Stability against breakup of charges (−2, +3, +3, −2) of masses (5, 2, 2, 1) in a plane

Four point charges move in a continuous plane, with H = Σ pᵢ²/2mᵢ + Σᵢ<ⱼ qᵢqⱼ/rᵢⱼ and ħ = 1. Particles 1 to 4 have charges −2, +3, +3, −2 and masses 5, 2, 2, 1. E is the bottom of the spectrum, at zero total momentum, with identical particles symmetric in space. Labels such as 12 name groups of particles. Is there a bound state, and by how much?

All bounds are rounded outwards (lower ones down, upper ones up), with T and the required −V rounded up. Percentages come from the printed numbers and, except the first trial function's, are rounded down.

By the HVZ theorem the continuum starts at the lowest breakup into two fragments. A trial energy proves binding only against lower bounds on those. A fragment with no attraction counts as 0, and a pair with attraction −g/r and ν = 1/mᵢ + 1/mⱼ has −2g²/ν. Triples are bounded below by a verified local energy (Barta) or by their pairs. Upper bounds come from Gaussians or from their own breakups. Rounded outwards:
12, 13: g = 6, ν = 0.7, energy [−102.858, −102.857]
24, 34: g = 6, ν = 1.5, energy −48
123: [−103.049, −102.857], not shown to be below its pair 12
124, 134: [−112.912, −112.282], at least 9.1% below its pair 12
234: [−48.093, −48.000], not shown to be below its pair 24

The breakups, up to symmetry, are:
fragments | their charges | energy
12 + 34 | +1, +1 | [−150.858, −150.857]
124 + 3 | −1, +3 | [−112.912, −112.282]
123 + 4 | +4, −2 | [−103.049, −102.857]
234 + 1 | +4, −2 | [−48.093, −48.000]
14 + 23 | −4, +6 | 0
The lowest is 12 + 34.

A first trial function is exp(−Σ aᵢⱼrᵢⱼ²), with a₁₂ = a₁₃ = 35, a₂₄ = a₃₄ = 12 and the rest zero. Its kinetic energy is Σaν ≈ (2 × 35 × 0.7 + 2 × 12 × 1.5) ≈ 85.0. Each ⟨1/r⟩ is √(2π/Ω), where Ω is the pair's resistance in a network of conductances aᵢⱼ: Ω₁₂ = Ω₁₃ = 0.02492, Ω₁₄ = 0.05595, Ω₂₃ = 0.04255, Ω₂₄ = Ω₃₄ = 0.05230. The potential energy is −12 × 15.88 + 4 × 10.60 + 9 × 12.15 − 12 × 10.96 ≈ −170.3. The total, about −85.3, is 43% short of −150.858.

Sums of such Gaussians, symmetrized and with every aᵢⱼ locally optimized as a random search adds terms, under a growing cap on their widths, give in ball arithmetic the upper bounds U. Margins are relative, and rounded down.
Gaussians | U | margin below −150.858 | seconds
1 | −117.5 | −22.2% | 0.08
3 | −142.0 | −5.88% | 0.2
8 | −149.3 | −1.04% | 0.6
20 | −154.961 | 2.71% | 1.5
60 | −155.903 | 3.34% | 3.0
200 | −155.973 | 3.39% | 11

U first passes −150.858 with 20 Gaussians. The system is bound, by at least 5.11. A separate splitting of H into triples gives E ≥ −183.26, so the binding energy is at most 32.5.

In the last trial state (⟨1/r⟩ is rounded so as to raise the energy, and ⟨r⟩ is uncertified):
pairs | qᵢqⱼ | ⟨1/r⟩ | ⟨r⟩ | ⟨r⟩ of the pair alone
12, 13 | −6 | 22.435 | 0.113 | 0.0583
14 | +4 | 9.8372 | 0.172 | –
23 | +9 | 8.4849 | 0.180 | –
24, 34 | −6 | 13.202 | 0.151 | 0.125
Its potential energy is thus V ≤ −311.93, and its kinetic energy is found to be T ≤ 146.56/m₁ + 89.914/m₂ + 89.914/m₃ + 36.750/m₄. For other masses the same state, best dilated, gives E ≤ −V²/(4T). That proves binding if it's below each breakup whose fragments don't have opposite charges, since a 1/r tail binds any that do. For example:
change | T | E ≤ | those breakups ≥ | verdict
m₁ × 0.8 | 163.31 | −148.95 | −144.00 (12 + 34) | bound
m₁ × 1.25 | 150.12 | −162.03 | −157.10 (12 + 34) | bound
m₂ × 0.8 | 167.22 | −145.46 | −147.17 (13 + 24) | undecided
m₂ × 1.25 | 146.99 | −165.48 | −168.00 (12 + 34) | undecided
m₄ × 0.8 | 165.17 | −147.27 | −144.00 (12 + 34) | bound
m₄ × 1.25 | 148.63 | −163.66 | −158.25 (12 + 34) | bound
m₂ and m₃ × 0.8 | 178.46 | −136.30 | −131.59 (12 + 34) | bound
m₂ and m₃ × 1.25 | 138.00 | −176.26 | −171.43 (12 + 34) | bound
At the original masses it's enough that −V ≥ 306.80 > √(4 × 155.98 × 150.858). The repulsions add up to at most 115.8 and can only raise thresholds, so they could all be 4.4% stronger.